Nine quantum particles joined as a wheel with eight spokes: bounds from springs

Nine distinguishable particles of mass 1, except that number 9 has mass 10, move in the one-dimensional continuum at zero total momentum. They are bonded along 12, 13, 14, 15, 16, 17, 18, 19, 23, 29, 34, 45, 56, 67, 78, 89, and H = Σpᵢ²/2mᵢ + Σ_bonds v(r), with ħ = 1. Bound the ground-state energy E for v = ln r and v = r⁴.

Bounds are rounded outwards (lower ones down, upper ones up), and the constants in their formulas in the safe direction. Percentages come from the printed numbers.

If the kinetic energy is at least Σap², with each p conjugate to its bond, then E is at least the sum of the lowest levels e(a) of ap² + v. The naive split divides each particle's 1/2m equally among its bonds. Any springs kr²/2 on the bonds give a split that wastes nothing: if their ground state has ⟨r²⟩ = (1/2)D on a bond, then a = kD²/2 and p = Σₗ⟨rₗ·r⟩pₗ/⟨r²⟩ (optimized Hall–Post). In the tables D, a and e are rounded down in turn, and sums count each bond of a row. For k = 1 the normal modes' z = ω² solve (z − 3)(z² − 6z + 7)(10z⁵ − 203z⁴ + 1447z³ − 4457z² + 5595z − 1890) = 0, and are 0.518, 1.59, 2.23, 3, 3.77, 4.41, 4.85, 8.93, so Σω = ΣD ≈ 14.44.
bonds | naive a | D | a
12, 18 | 1/16 + 1/6 = 11/48 | 0.89127 | 0.39718
13, 17 | 1/16 + 1/6 = 11/48 | 0.89068 | 0.39665
14, 16 | 1/16 + 1/6 = 11/48 | 0.88850 | 0.39471
15 | 1/16 + 1/6 = 11/48 | 0.88795 | 0.39422
19 | 1/16 + 1/60 = 19/240 | 0.55858 | 0.15600
23, 78 | 1/6 + 1/6 = 1/3 | 1.02802 | 0.52841
29, 89 | 1/6 + 1/60 = 11/60 | 0.72840 | 0.26528
34, 67 | 1/6 + 1/6 = 1/3 | 1.03438 | 0.53497
45, 56 | 1/6 + 1/6 = 1/3 | 1.03481 | 0.53541

For v = ln r, scaling gives e(a) ≥ −0.529838 + (ln a)/2. The best springs obey k ∝ 1/D, solved by iteration (0.1 s) and rounded.
bond | naive e | e at k = 1 | tuned k | D | a | e
12 (×2) | −1.2665 | −0.9916 | 0.57 | 1.1557 | 0.3806 | −1.0129
13 (×2) | −1.2665 | −0.9922 | 0.53 | 1.2414 | 0.4083 | −0.9778
14 (×2) | −1.2665 | −0.9947 | 0.52 | 1.2546 | 0.4092 | −0.9767
15 | −1.2665 | −0.9953 | 0.52 | 1.2553 | 0.4097 | −0.9761
19 | −1.7980 | −1.4588 | 1 | 0.6537 | 0.2136 | −1.3017
23 (×2) | −1.0792 | −0.8488 | 0.45 | 1.4500 | 0.4730 | −0.9042
29 (×2) | −1.3781 | −1.1934 | 0.73 | 0.8974 | 0.2939 | −1.1421
34 (×2) | −1.0792 | −0.8427 | 0.43 | 1.5228 | 0.4985 | −0.8780
45 (×2) | −1.0792 | −0.8422 | 0.43 | 1.5310 | 0.5039 | −0.8726
Summing over bonds gives E ≥ −19.8949 (naive), −15.8653 (k = 1) and −15.8064 (tuned k). Parabolas α + 9.31 kr²/2 that touch v lie above it, so envelope theory gives Σα + (1/2)Σω ≤ −20.8696 + 5.2432 × √9.31, and E ≤ −4.8713. A Gaussian with variances sD has ⟨H⟩ ≤ 1.3108/s + 8 ln s − 8.5640, so E ≤ −15.0344 at s = 0.164. Write it as exp(−ρ²/4s). Any function of this hyperradius ρ sees at most −0.65540∇² + 16 ln ρ − 24.158 in 8 dimensions, the operator that reproduces those terms, so E ≤ −15.1932.
Thus −15.8064 ≤ E ≤ −15.1932. Relative to ⟨T⟩ = 8, the three splits fall short by 59%, 8.4% and 7.7%, and the envelope misses by 129%. Tuning the springs closes 9% of the gap left at k = 1.

For v = r⁴, scaling gives e(a) ≥ 1.06036 a^(2/3). The best springs obey k ∝ D, solved by iteration (0.09 s) and rounded.
bond | naive e | e at k = 1 | tuned k | D | a | e
12 (×2) | 0.3970 | 0.57294 | 0.9 | 0.95463 | 0.41009 | 0.58529
13 (×2) | 0.3970 | 0.57243 | 0.88 | 0.93442 | 0.38418 | 0.56037
14 (×2) | 0.3970 | 0.57056 | 0.88 | 0.93028 | 0.38078 | 0.55706
15 | 0.3970 | 0.57009 | 0.88 | 0.92946 | 0.38011 | 0.55640
19 | 0.1955 | 0.30728 | 0.61 | 0.64071 | 0.12520 | 0.26537
23 (×2) | 0.5097 | 0.69305 | 1 | 1.05863 | 0.56034 | 0.72069
29 (×2) | 0.3422 | 0.43778 | 0.76 | 0.80961 | 0.24907 | 0.41975
34 (×2) | 0.5097 | 0.69877 | 1 | 1.05429 | 0.55576 | 0.71676
45 (×2) | 0.5097 | 0.69916 | 1 | 1.05395 | 0.55540 | 0.71645
Summing over bonds gives E ≥ 6.7171 (naive), 9.36675 (k = 1) and 9.37451 (tuned k). Parabolas α + 1.65 kr²/2 that touch v lie below it, so envelope theory gives Σα + (1/2)Σω ≥ −2.2154 + 6.8866 × √1.65, and E ≥ 6.6305. A Gaussian with variances sD has ⟨H⟩ ≤ 1.7217/s + 43.714 s², so E ≤ 9.5635 at s = 0.27. Functions of its hyperradius see at most −0.86085∇² + 0.54643 ρ⁴ in 8 dimensions, so E ≤ 9.5017.
Thus 9.37451 ≤ E ≤ 9.5017. Relative to the best upper bound, the three splits fall short by 29%, 1.4% and 1.3%, and the envelope misses by 30%. Tuning the springs closes 6% of the gap left at k = 1.